Effective mass along ∇z from the ground state's density, in a body-centred tetragonal lattice with space group I4

In the infinite continuum, H = −∇² + (∇²√ρ)/√ρ has ground state √ρ, where

ρ = 1 − 0.35 C₁ − 0.25 C₂
C₁ = cos x cos z + cos y cos z
C₂ = cos(2x + y) sin z + cos(x − 2y) sin z

The coordinates are the phases of the reciprocal basis vectors, in which ∇² = ∂x² + ∂y² + 0.75∂z². For small k along ∇z the lowest band is φ|k|². Bound φ = m/m*, which is also a mean-field condensate's superfluid fraction at this density.

Bounds are rounded outwards (lower ones down, upper ones up). Percentages come from the printed numbers.

For periodic u, the state √ρ exp(iκ(z + u)) has energy κ²J, where J = ⟨ρ|∇(z + u)|²⟩ is a mean over the cell. The best u is exact to order κ², so φ = min J/0.75. Subdividing the cell proves 0.13 ≤ ρ ≤ 1.87, so φ ≥ 0.13. By Cauchy–Schwarz, any conserved current also gives a lower bound. A uniform one gives φ ≥ 1/⟨1/ρ⟩ ≥ 0.88, and straight streamlines (Leggett) the mean of each line's harmonic mean, φ ≥ 0.89. At fixed z, ρ averages to 1, so no u(z) improves on φ ≤ 1.

Any u has a residual r = ∇·ρ∇(z + u), and correcting it would lower J by exactly ⟨r (−∇·ρ∇)⁻¹ r⟩. Replacing ρ there by its extremes puts the minimum between J − R/0.13 and J − R/1.87, where R = ⟨r (−∇²)⁻¹ r⟩. These 15 waves are needed, with −∇²f = tf:

wave | t | mean square
f₁ = cos x sin z + cos y sin z | 1.75 | 1/2
f₂ = cos(2x + y) cos z + cos(x − 2y) cos z | 5.75 | 1/2
f₃ = cos x cos y | 2 | 1/4
f₄ = sin 2z | 3 | 1/2
f₅ = cos 2x + cos 2y | 4 | 1
f₆ = cos x cos y cos 2z | 5 | 1/8
f₇ = cos x cos y sin 2z | 5 | 1/8
f₈ = cos 2x cos 2z + cos 2y cos 2z | 7 | 1/2
f₉ = cos 2x sin 2z + cos 2y sin 2z | 7 | 1/2
f₁₀ = cos 2x cos 2y | 8 | 1/4
f₁₁ = cos(3x + y) + cos(x − 3y) | 10 | 1
f₁₂ = cos 2x cos 2y cos 2z | 11 | 1/8
f₁₃ = cos(3x + y) cos 2z + cos(x − 3y) cos 2z | 13 | 1/2
f₁₄ = cos(3x − y) sin 2z + cos(x + 3y) sin 2z | 13 | 1/2
f₁₅ = cos(4x + 2y) sin 2z + cos(2x − 4y) sin 2z | 23 | 1/2

∇z·∇C₁ = −0.75 f₁ and ∇z·∇C₂ = 0.75 f₂. So u = 0 has r = 0.2625 f₁ − 0.1875 f₂ and R = 0.2625²×(1/2)/1.75 + 0.1875²×(1/2)/5.75 ≈ 0.02274, giving 0.766 ≤ φ ≤ 0.984, which gains nothing from below. Next vary u in f₁ and f₂.

−∇·(C₁∇f₁) = (3/4) f₄ + (5/2) f₇ + (7/8) f₉
−∇·(C₂∇f₁) = −(1/2) f₃ − (1/4) f₆ − (3/8) f₈ + f₁₀ + (3/4) f₁₁ − (7/4) f₁₂ − (9/8) f₁₃
−∇·(C₁∇f₂) = (3/2) f₃ + f₅ + (9/4) f₆ + (11/8) f₈ + 3 f₁₀ + (7/4) f₁₁ + (15/4) f₁₂ + (17/8) f₁₃
−∇·(C₂∇f₂) = (3/4) f₄ + (13/4) f₁₄ + (23/8) f₁₅

With coefficients c₁ and c₂, J = 0.75 − 0.2625 c₁ + 0.1875 c₂ + 0.875 c₁² + 2.875 c₂². Near its minimum, u = 0.15 f₁ − 0.03 f₂ has J ≈ 0.7273 and
r = −0.015 f₂ − 0.0345 f₃ + 0.03375 f₄ − 0.0105 f₅ − 0.033 f₆ + 0.13125 f₇ − 0.0285 f₈ + 0.0459375 f₉ + 0.006 f₁₀ + 0.00975 f₁₁ − 0.105 f₁₂ − 0.0645 f₁₃ − 0.024375 f₁₄ − 0.0215625 f₁₅.
Then R ≈ 0.00138 (its largest parts being 31% from f₇, 14% from f₄ and 12% from f₁₃), so 0.955 ≤ φ ≤ 0.969. The best u has the symmetry of ∇z·∇ρ, and all such waves up to a cutoff give:

symmetrized waves in u | J/0.75 ≤ | φ ≥ | φ ≤ | width/(1 − φ) | time
12 with t ≤ 5.75 | 0.9685 | 0.9616 | 0.9681 | 20% | 1 ms
29 with t ≤ 12 | 0.9679 | 0.9651 | 0.9677 | 8.0% | 1 ms
67 with t ≤ 22 | 0.96746 | 0.96713 | 0.96743 | 0.92% | 2 ms
151 with t ≤ 37.75 | 0.967401 | 0.967379 | 0.967400 | 0.064% | 3 ms
337 with t ≤ 65.75 | 0.9673964 | 0.9673951 | 0.9673963 | 0.0037% | 9 ms
452 with t ≤ 81.75 | 0.96739619 | 0.96739577 | 0.96739617 | 0.0012% | 13 ms

So 1.03370266 ≤ m*/m ≤ 1.03370310. Second order in ρ − 1 gives 1 − 0.02274/0.75, which is provably too high, by about 7.0% of 1 − φ. Along ∇x, φ lies in [0.9670, 0.9671], so that direction is heavier.

Changing the modulation gives:

ρ | second order | certified φ
1 − 0.175 C₁ − 0.125 C₂ | 0.9924 | [0.9922, 0.9923]
1 − 0.25 C₂ | 0.9959 | [0.9958, 0.9959]
1 − 0.35 C₁ | 0.9738 | [0.9724, 0.9725]